Magnetization steps of spins 1 on an 8-site fragment of the body-centred cubic lattice

All 8 sites have spin s = 1. H = Σ J Sᵢ·Sⱼ over 10 bonds:
J = 1 on 1–2, 1–4, 1–5, 2–6, 2–7, 3–7, 4–6, 5–6, 5–7, 7–8
Bound the lowest energy E(S) of each total spin. With M the total Sᶻ, which M are provably the ground state's in H − hM?

Bounds on E(S) are rounded outwards (lower ones down, upper ones up), and the largest ε is rounded up. Gaps, steps and percentages come from the printed numbers.

The polarized state has E(8) = 10×1 = 10. A magnon Σ uᵢS⁻ᵢ lowers this by ε if εuᵢ = Σⱼ J sⱼ(uᵢ − uⱼ). Here Σⱼ J sⱼ is 3 on {1,2,5,6}, 1 on {3,8}, 2 on {4} and 4 on {7}, which leads to ε(ε − 1)(ε − 3)²(ε⁴ − 13ε³ + 55ε² − 83ε + 32) = 0. The largest ε is the top root of ε⁴ − 13ε³ + 55ε² − 83ε + 32, just under 5.9428. With each spin split into 2s spins 1/2, magnons are bosons whose hard cores and SᶻSᶻ repulsion (J > 0) only raise the energy, so E(8 − k) ≥ 10 − 5.9428k, and ε is the saturation field.

For S = 3, split H − 2M into solvable pieces, whose minima add up to a lower bound. S(A) sums the spins on the sites A, and a ⊗ b → c gives the sizes of two spins and of their sum. M′ is a piece's own M:
  S₇·S(2,5) is least at 1 ⊗ 2 → 1: −3
  S₇·S(3,8) − 2M′ is least at 1 ⊗ 2 → 1: −3 − 2×1 = −5
  S(1,6)·S(2,4,5) − 2M′ is least at 2 ⊗ 3 → 1: −8 − 2×1 = −10
The pieces' fields total 2 on every site. The sum is −3 − 5 − 10 = −18, so at M = S, E(S) ≥ −18 + 2S.

A moment bound minimizes ⟨H⟩ requiring only ⟨O†O⟩ ≥ 0 for spin polynomials O of a given degree (at degree 3, scalars and vectors on connected sites), and that S² acts as S(S+1) in the moments used. From degree 2 it also uses two facts about a sector's lowest state: ⟨[H, Sᵢ·Sⱼ×Sₖ]⟩ = 0, and ⟨[O, [H, O]]⟩ ≥ 0 for O = Σ c Sᵢ·Sⱼ. At S = 3 the sizes are 13 (<0.1 s), 137 (<0.1 s) and 376 (0.2 s) moments. Certified bounds on E(S), with the pieces retuned for each S:
S | multiplets | magnons ≥ | pieces ≥ | degree 1 ≥ | degree 2 ≥ | degree 3 ≥ | trial ≤
7 | 7 | 4.057 | 3.600 | −5.462 | 4.002 | 4.057 | 4.058
6 | 28 | −1.886 | −2.000 | −10.033 | −1.068 | −0.973 | −0.967
5 | 76 | −7.829 | −6.500 | −13.792 | −5.252 | −5.140 | −5.127
4 | 154 | −13.772 | −10.000 | −16.760 | −8.583 | −8.481 | −8.468
3 | 238 | −19.714 | −12.000 | −18.971 | −11.068 | −11.003 | −10.994
2 | 280 | −25.657 | −13.000 | −19.465 | −12.722 | −12.706 | −12.704
1 | 232 | −31.600 | −13.000 | −18.001 | −11.813 | −11.761 | −11.741
0 | 91 | −37.543 | −13.000 | −16.001 | −10.877 | −10.822 | −10.820

Relative to the spectrum's width, about 10 + 12.704 = 22.704, the worst gaps to the trial energies are 118% for magnons (at S = 0), 9.6% for pieces (at S = 0), 42% for degree 1 (at S = 7), 0.55% for degree 2 (at S = 5) and 0.088% for degree 3 (at S = 1).

M = S is lowest wherever its trial energy − hS is below the lower bound − hS′ of every other spin S′. That proves these steps below saturation:
  M = 2 between h = 0 and −11.003 + 12.704 = 1.701
  M = 3 between h = −10.994 + 12.706 = 1.712 and −8.481 + 10.994 = 2.513
  M = 4 between h = −8.468 + 11.003 = 2.535 and −5.14 + 8.468 = 3.328
  M = 5 between h = −5.127 + 8.481 = 3.354 and −0.973 + 5.127 = 4.154
  M = 6 between h = −0.967 + 5.14 = 4.173 and 4.057 + 0.967 = 5.024
  M = 7 between h = 4.058 + 0.973 = 5.031 and 10 − 4.058 = 5.942
The widest of these, at 1/4 of the full M, spans 29% of the saturation field. With the upper and lower bounds swapped, the same test shows that S = 0 and 1 are never lowest at any h ≥ 0. The graph is bipartite, so Lieb–Mattis gives S = 2 at h = 0 without any numerics.